Bounds on the magnetization curve of the spin-1/2 Heisenberg antiferromagnet on the bilayer anisotropic triangular lattice, J = (1/2, 1/4, 1)

Spins 1/2 sit on the infinite bilayer anisotropic triangular lattice. Its 2D cell has two sites (A1, A2), and A1(0,1) is A1 shifted by (0,1) cells. Each cell's seven bonds form three symmetry classes:
class 1, J₁ = 1/2: A1–A1(0,1), A1–A1(1,−1), A2–A2(0,1), A2–A2(1,−1) (in a layer, making separate nets)
class 2, J₂ = 1/4: A1–A1(1,0), A2–A2(1,0) (in a layer, making chains)
class 3, J₃ = 1: A1–A2 (rungs, making dimers)
H = Σ J Sᵢ·Sⱼ − h Σ Sᶻᵢ counts each bond once, with ħ = 1. Bound the ground-state energy per site e at every h ≥ 0, and the field h* at which all spins become polarized.

Decimal bounds and ranges are rounded outwards (lower ends down, upper ends up). Gaps come from the rounded bounds.

Let c₁, c₂, c₃ be the mean of ⟨S·S⟩ over each class, and m that of ⟨Sᶻ⟩. Then e = c₁ + (1/4)c₂ + (1/2)c₃ − hm. A piece with total spin T has Tᶻ ≤ T, so any rising line under its levels, plotted against T, is an operator inequality in Tᶻ. Averaged over the piece's symmetry copies, it holds for these means in any state. S₁, S₂, … are a piece's spins as listed, and a sum of spins shares its letter with its quantum number.

The bond A1–A1(0,1) has levels −3/4, 1/4 at T = 0, 1, so c₁ ≥ max[−3/4, 2m − 3/4].
The bond A1–A1(1,0) likewise gives c₂ ≥ max[−3/4, 2m − 3/4].
The bond A1–A2 likewise gives c₃ ≥ max[−3/4, 2m − 3/4].
(a) On the triangle {A1, A1(1,0), A1(0,1)}, T = S₁+S₂+S₃ gives S₁·S₂ + S₁·S₃ + S₂·S₃ = (1/2)T(T+1) − 9/8. Its lowest level for each T is −3/4, 3/4 at T = 1/2, 3/2, and Tᶻ averages to 3m. So
  2c₁ + c₂ ≥ max[−3/4, (9/2)m − 3/2].
(b) On the square {A1, A2(0,1), A2, A1(0,1)} (opposite corners first), K = S₁+S₂, L = S₃+S₄ and T = K+L give K·L = (1/2)T(T+1) − (1/2)L(L+1) − (1/2)K(K+1). Its lowest level for each T is −2, −1, 1 at T = 0, 1, 2, and Tᶻ averages to 4m. So
  2c₁ + 2c₃ ≥ max[−2, 4m − 2, 8m − 3].
(c) On the tailed triangle {A1, A2, A1(0,1), A1(−1,1)}, K = S₃+S₄, L = S₂+K and T = S₁+L give 2S₁·L + S₃·S₄ = T(T+1) − L(L+1) + (1/2)K(K+1) − 3/2. Its lowest level for each T is −9/4, −9/4, 7/4 at T = 0, 1, 2, and Tᶻ averages to 4m. So
  4c₁ + c₂ + 2c₃ ≥ max[−9/4, 16m − 25/4].

Minimizing e under these, with c₁ ≤ 1/4, c₂ ≤ 1/4, c₃ ≤ 1/4 and |m| ≤ 1/2, gives a broken line:
h | optimal c₁, c₂, c₃ | optimal m | e ≥
0 to 1 | −1/4, −1/4, −1/2 | 1/8 | −9/16 − (1/8)h
1 to 17/8 | −1/4, −1/4, −5/12 | 1/6 | −25/48 − (1/6)h
17/8 to 25/8 | −1/4, 1/8, −1/4 | 1/4 | −11/32 − (1/4)h
above 25/8 | 1/4, 1/4, 1/4 | 1/2 | 7/16 − (1/2)h
As e is concave in h, and its slope is at least −1/2, only the corners need proof, each by a positive combination of the inequalities:
  h = 0: e = (1/4)(4c₁ + c₂ + 2c₃) ≥ −9/16
  h = 1: e = (1/4)(2c₁ + c₂) + (1/2)(c₁ + c₃ − 2m) ≥ −3/16 − 1/2 = −11/16
  h = 17/8: e = (1/8)(4c₁ + 2c₂ − 9m) + (1/2)(c₁ + c₃ − 2m) ≥ −3/8 − 1/2 = −7/8
  h = 25/8: e = (1/2)(c₁ − 2m) + (1/2)(c₃ − 2m) + (1/8)(4c₁ + 2c₂ − 9m) ≥ −3/8 − 3/8 − 3/8 = −9/8

Trial states give upper bounds. In the cone state the spins have azimuth 0° at A1, 180° at A2, advancing by 0° and 180° per cell along the axes, and one polar angle θ. So e ≤ −(5/16) sin²θ + (7/16) cos²θ − (1/2)h cos θ, which is least at cos θ = (1/3)h, up to 1.
State 1 has each class-3 bond at its lowest level with T = Tᶻ = 0: c₁ = 0, c₂ = 0, c₃ = −3/4 and m = 0, so e ≤ −3/8.
State 2 has all spins up: c₁ = 1/4, c₂ = 1/4, c₃ = 1/4 and m = 1/2, so e ≤ 7/16 − (1/2)h.

The pieces are added one at a time below. Gaps are relative to 0.375, the size of the trial energy at h = 0. The last column is what the inequalities allow once e is at most the trial energy, before that is rounded.
h | e ≥ from bonds | with (a) | with (b) | with (c) | e ≤ | gap | m over its saturated value
0 | −1.313 | −0.813 | −0.688 | −0.563 | −0.375 (state 1) | 50% | ≤ 0.48
0.5 | −1.313 | −0.813 | −0.688 | −0.625 | −0.375 (state 1) | 67% | ≤ 0.58
1 | −1.313 | −0.813 | −0.688 | −0.688 | −0.395 (cone) | 78% | ≤ 0.69
1.5 | −1.313 | −0.875 | −0.771 | −0.771 | −0.500 (cone) | 72% | ≤ 0.77
2 | −1.313 | −0.938 | −0.855 | −0.855 | −0.645 (cone) | 56% | 0.08 to 0.86
2.5 | −1.313 | −1.021 | −0.969 | −0.969 | −0.833 (cone) | 36% | 0.21 to 0.94
3 | −1.313 | −1.105 | −1.094 | −1.094 | −1.062 (state 2) | 8.5% | 0.42 to 1.00

Above h = 25/8 the lower bound equals the polarized state's energy, so h* ≤ 25/8. The cone is lower than that state up to h = 3. So 3.000 ≤ h* ≤ 3.125.